The transverse-field Ising model on a triangulated polyhedron with 16 vertices, at Γ = 2

With Pauli matrices on 16 sites, H = C − Γ Σ Xᵢ and C = Σ J ZᵢZⱼ over 42 bonds:
J = −1 on the path 1–2–…–16, 1–4, 1–5, 1–6, 2–4, 2–6, 3–6, 3–14, 3–15, 4–8, 4–14, 5–7, 5–8, 6–15, 7–9, 7–11, 7–15, 8–13, 8–14, 9–11, 9–13, 10–12, 10–13, 11–15, 11–16, 12–16, 13–16, 14–16
Bound the lowest energy E₀.

Bounds are rounded outwards (lower ones down, upper ones up), and the values g(b) are rounded down before they are summed. Errors come from the printed bounds.

C is least, −42, in 2 configurations, such as all up. So −42 − 16×2 = −74 ≤ E₀ ≤ −42. Give each site half of its bonds' energy, of size at most ½Σ|J|. Xᵢ anticommutes with that, so E₀ ≥ −4×√(2² + 2²) − 4×√(2² + 2.5²) − 8×√(2² + 3²) ≥ −52.965.

No off-diagonal element is positive, so E₀ ≥ min Hψ/ψ over configurations, for any ψ > 0 (Barta). Take ψ = r^(C/2) with r = 0.773. If flipping site i raises C by 2bᵢ, then Hψ/ψ = Σ g(bᵢ) with g(b) = −b/2 − 2×0.773ᵇ, which is at least −3.427 at b = 6, −3.052 at 5, −2.715 at 4, −2.424 at 3, −2.196 at 2, −2.046 at 1, −2 at 0, −2.088 at −1, −2.348 at −2, −2.831 at −3, −3.602 at −4, −4.747 at −5, −6.375 at −6. The worst configuration at 9 of the 26 values of C:
C | configurations | down spins of the worst | Hψ/ψ
−42 | 2 | {} | 8g(6) + 4g(5) + 4g(4) ≥ −50.484
−34 | 8 | {1} | 6g(6) + 3g(5) + 4g(4) + g(3) + g(2) + g(−4) ≥ −48.8
−32 | 8 | {3} | 4g(6) + 3g(5) + 7g(4) + g(2) + g(−5) ≥ −48.812
−20 | 176 | {4,9} | 2g(6) + g(5) + 5g(4) + 2g(3) + 4g(2) + g(−5) + g(−6) ≥ −48.235
−18 | 282 | {4,6} | 2g(6) + 2g(5) + 6g(4) + 2g(1) + 2g(0) + 2g(−6) ≥ −50.09
−10 | 2186 | {4,6,10} | g(5) + 6g(4) + g(3) + g(2) + 2g(1) + 2g(0) + g(−4) + 2g(−6) ≥ −48.406
−2 | 7100 | {2,5,9,14} | 3g(4) + g(3) + 4g(2) + g(1) + 3g(0) + g(−4) + 2g(−5) + g(−6) ≥ −46.87
6 | 6544 | {4,6,11,13} | 4g(2) + 4g(1) + 4g(0) + 4g(−6) ≥ −50.468
14 | 226 | {2,5,9,12,14,15} | 8g(0) + 2g(−1) + 4g(−4) + 2g(−5) ≥ −44.078
The other 17 values of C give at least −49.714, so Barta's bound is E₀ ≥ −50.484.

The eigenvector certifies −48.30075 ≤ E₀ ≤ −48.30074. It has mean X ≈ 0.40, and weight ≈ 0.52 on the 2 minima of C. Optimized Barta and Rayleigh bounds, with sizes counted after symmetry, and errors from that upper end relative to the 6.30074 that it gains below −42:
  log ψ ∝ C (1 parameter, 0.1 s): −50.476 (35%) and −47.415 (14%)
  a weight per bond (8 parameters, 0.1 s): −49.828 (24%) and −47.450 (14%)
  + ZᵢZⱼ at distance 2 (19 parameters, 0.2 s): −49.026 (12%) and −48.059 (3.8%)
  + all ZᵢZⱼ (26 parameters, 0.2 s): −48.939 (10%) and −48.114 (3.0%)
  + any function of each bᵢ (39 parameters, 1 s): −48.361 (0.96%) and −48.283 (0.28%)
Minimizing ⟨H⟩ subject only to ⟨O†O⟩ ≥ 0 needs no enumeration. It gives −48.891 (9.4%; 82 moments) with O spanned by 1 and single Paulis, −48.891 (9.4%; 262 moments, 0.1 s) with bond ZZ too and −48.338 (0.59%; 2344 moments, 8 s) with all bond strings.

The two simple lower bounds at other fields, each retuned:
Γ | anticommutation ≥ | r | Barta ≥ | E₀ ≤
0.25 | −42.20 | 0.53 | −42.17 | −42.09
1 | −45.02 | 0.677 | −44.18 | −43.56
3 | −63.99 | 0.832 | −60.50 | −56.34
10 | −165.55 | 0.948 | −163.01 | −161.18